Ground-state bootstrap of coupled anharmonic modes

On the whole of ℝ³, with ħ = 1, H = ½(p_x² + p_y² + p_z²) + V and
  V = 0.1x⁴ + 0.5y² + 0.5y⁴ − z² + 0.25z⁴ − 0.25xy² + 2y²z² − 0.25yz.
Bound the ground energy E₀ on both sides.

Bounds, including derived ones, are rounded outwards (lower ones down, upper ones up). Widths, growth factors and percentages come from the printed numbers.

The ground state is invariant under (y, z) → (−y, −z). The partial derivatives of V are
  V_x = 0.4x³ − 0.25y²
  V_y = 2y³ + 4yz² − 0.5xy + y − 0.25z
  V_z = 4y²z + z³ − 0.25y − 2z
Stationarity, ⟨[H, O]⟩ = 0, gives
  O = xp_x: ⟨p_x²⟩ = 0.4⟨x⁴⟩ − 0.25⟨xy²⟩
  O = yp_y: ⟨p_y²⟩ = 2⟨y⁴⟩ + 4⟨y²z²⟩ − 0.5⟨xy²⟩ + ⟨y²⟩ − 0.25⟨yz⟩
  O = zp_z: ⟨p_z²⟩ = 4⟨y²z²⟩ + ⟨z⁴⟩ − 0.25⟨yz⟩ − 2⟨z²⟩
  O = p_x: 0.4⟨x³⟩ − 0.25⟨y²⟩ = 0
  O = yp_z − zp_y: 2⟨y³z⟩ − 3⟨yz³⟩ + 0.5⟨xyz⟩ − 0.25⟨y²⟩ − 3⟨yz⟩ + 0.25⟨z²⟩ = 0
So E₀ = ⟨ε⟩, with ε = 0.3x⁴ + 1.5y⁴ + 6y²z² + 0.75z⁴ − 0.625xy² + y² − 0.5yz − 2z².

Every state has ⟨O†O⟩ ≥ 0, and the ground state also has ⟨O†[H, O]⟩ ≥ 0, as O cannot lower its energy. For O = ∂_x + W, with a polynomial W, these are ⟨P⟩ ≥ 0 and ⟨N⟩ ≥ 0, where
  P = xV_x + W² − W_x, N = ½V_xx − 2WV_x + 0.5|∇W|², and likewise in the other variables.

From below:
  O = ∂_x − 0.1 + 0.6x: P₁ = 0.4x⁴ − 0.25xy² + 0.36x² − 0.12x − 0.59
  O = ∂_y + 2y − 0.1z − 0.1xy: P₂ = 0.01x²y² + 2y⁴ + 4y²z² − 0.9xy² + 0.02xyz + 5y² − 0.65yz + 0.01z² + 0.1x − 2
  O = ∂_z − 0.1y + 0.3z: P₃ = 4y²z² + z⁴ + 0.01y² − 0.31yz − 1.91z² − 0.3
  ε − 0.5P₁ − 0.5P₂ − 0.5P₃ = 0.1x⁴ − 0.005x²y² + 0.5y⁴ + 2y²z² + 0.25z⁴ − 0.05xy² − 0.01xyz − 0.18x² − 1.505y² − 0.02yz − 1.05z² + 0.01x + 1.445
This equals 0.13 + vᵀGv, where the positive pivots of G's Gaussian elimination show that it is a sum of squares:
  v = (z², yz, y², x², x, 1), G = [0.25, 0, 0.34, 0, 0, −0.525; 0, 1.32, 0, 0, −0.005, −0.01; 0.34, 0, 0.5, −0.0025, −0.025, −0.7525; 0, 0, −0.0025, 0.1, 0, −0.11; 0, −0.005, −0.025, 0, 0.04, 0.005; −0.525, −0.01, −0.7525, −0.11, 0.005, 1.315], pivots ≈ 0.25, 1.3, 0.038, 0.10, 0.023, 0.024
Hence E₀ ≥ 0.13.

From above:
  O = ∂_x + 1.3x: N₄ = −1.04x⁴ + 0.65xy² + 0.6x² + 0.845
  O = ∂_y + 3y − 0.1z: N₅ = −12y⁴ + 0.4y³z − 24y²z² + 0.8yz³ + 3xy² − 0.1xyz − 3y² + 1.7yz + 1.95z² − 0.25x + 5.005
  O = ∂_z − 0.1y + 1.9z: N₆ = 0.8y³z − 15.2y²z² + 0.2yz³ − 3.8z⁴ + 1.95y² + 0.55yz + 9.1z² + 0.81
  −ε − 0.37N₄ − 0.17N₅ − 0.21N₆ + 0.03V_x = 0.0848x⁴ + 0.54y⁴ − 0.236y³z + 1.272y²z² − 0.178yz³ + 0.048z⁴ + 0.012x³ − 0.1255xy² + 0.017xyz − 0.222x² − 0.907y² + 0.0955yz − 0.2425z² + 0.0425x − 1.3336
This equals −1.96 + vᵀGv:
  v = (z², yz, y², x², x, 1), G = [0.048, −0.089, 0.13, 0, 0, −0.12125; −0.089, 1.012, −0.118, 0, 0.0085, 0.04775; 0.13, −0.118, 0.54, 0, −0.06275, −0.4535; 0, 0, 0, 0.0848, 0.006, −0.13; 0, 0.0085, −0.06275, 0.006, 0.038, 0.02125; −0.12125, 0.04775, −0.4535, −0.13, 0.02125, 0.6264], pivots ≈ 0.048, 0.85, 0.17, 0.085, 0.013, 0.024
Hence E₀ ≤ 1.96.

Give weight 1 to x, y and z and weight 2 to each momentum. Both conditions, for all O up to a total weight, and stationarity, for products of two such O, form a semidefinite program in the moments. Its least and greatest ⟨H⟩ bound E₀, and its duals are checked exactly. The width between the bounds is relative to the zero-point energy, E₀ − min V ≈ 2.13.

constraints | free moments | lower | upper | width | seconds
⟨V⟩ with position moments only | 18 | −1.0070 | none | — | 0.03
weight 2, without ⟨O†[H, O]⟩ ≥ 0 | 16 | 0.26 | none | — | 0.04
weight 2 (13 operators) | 24 | 0.26 | 1.87 | 0.76 | 0.07
weight 3 (32 operators) | 68 | 1.108 | 1.31 | 0.095 | 0.4
weight 4 (71 operators) | 135 | 1.12600 | 1.140 | 0.0066 | 5
weight 5 (140 operators) | 274 | 1.1262314 | 1.126298 | 3.1×10⁻⁵ | 55

Trial states give E₀ ≤ 1.164 (Hartree product) and E₀ ≤ 1.1262331 (24 oscillator states a variable). The bootstrap's upper bound passes the first at weight 4.

With constraints left out at weight 3, each bound's distance from the opposite end of the best interval, [1.1262314, 1.1262331], grows by the factor in brackets:

restriction | lower | upper
momenta appear in no product | 1.098 (×1.5) | 1.76 (×3.4)
no O above weight 2 mixes variables | 0.76 (×20) | 1.56 (×2.4)
no O above weight 2 mixes three variables | 1.108 (×1.0) | 1.31 (×1.0)
⟨O†O⟩ only to weight 2 | 0.26 (×48) | 1.85 (×3.9)
no O of weight 3 acts on z | 0.40 (×40) | 1.60 (×2.6)

The same constraints bound other means. The further columns are uncertified.

mean of | certified at weight 3 | a loose optimum at weight 2, without ⟨O†[H, O]⟩ ≥ 0 | Hartree product state
x | [0.064, 0.120] | 0.062 | 0.086
x² | [0.598, 0.645] | 0.86 | 0.62
y² | [0.209, 0.254] | 0.26 | 0.22
z² | [0.59, 1.03] | 1.73 | 0.70
x²y² | [0.124, 0.195] | 0.23 | 0.14
yz | [−0.012, 0.056] | 0.048 | 0 within 10⁻⁴
x²z² | [0.35, 0.73] | 1.47 | 0.44
x⁴ | [1.045, 1.113] | 0.75 | 1.05
p_x² | [0.412, 0.433] | 0.29 | 0.41

The covariance of x² and y² is in [−0.04, 0.08], which leaves its sign open. O = 0.04y + z − 0.02xz has zero mean, ⟨O[H, O]⟩ ≤ 0.4999 and ⟨O²⟩ ≥ 0.5892, so E₁ − E₀ ≤ 0.849 (diagonalization gives 0.642). A Gaussian with variances 0.59, 0.23 and 0.6, centred at (0.08, 0, 0), gives E₀ ≤ 1.2062, above the best upper bound by 3.8% of the zero-point energy.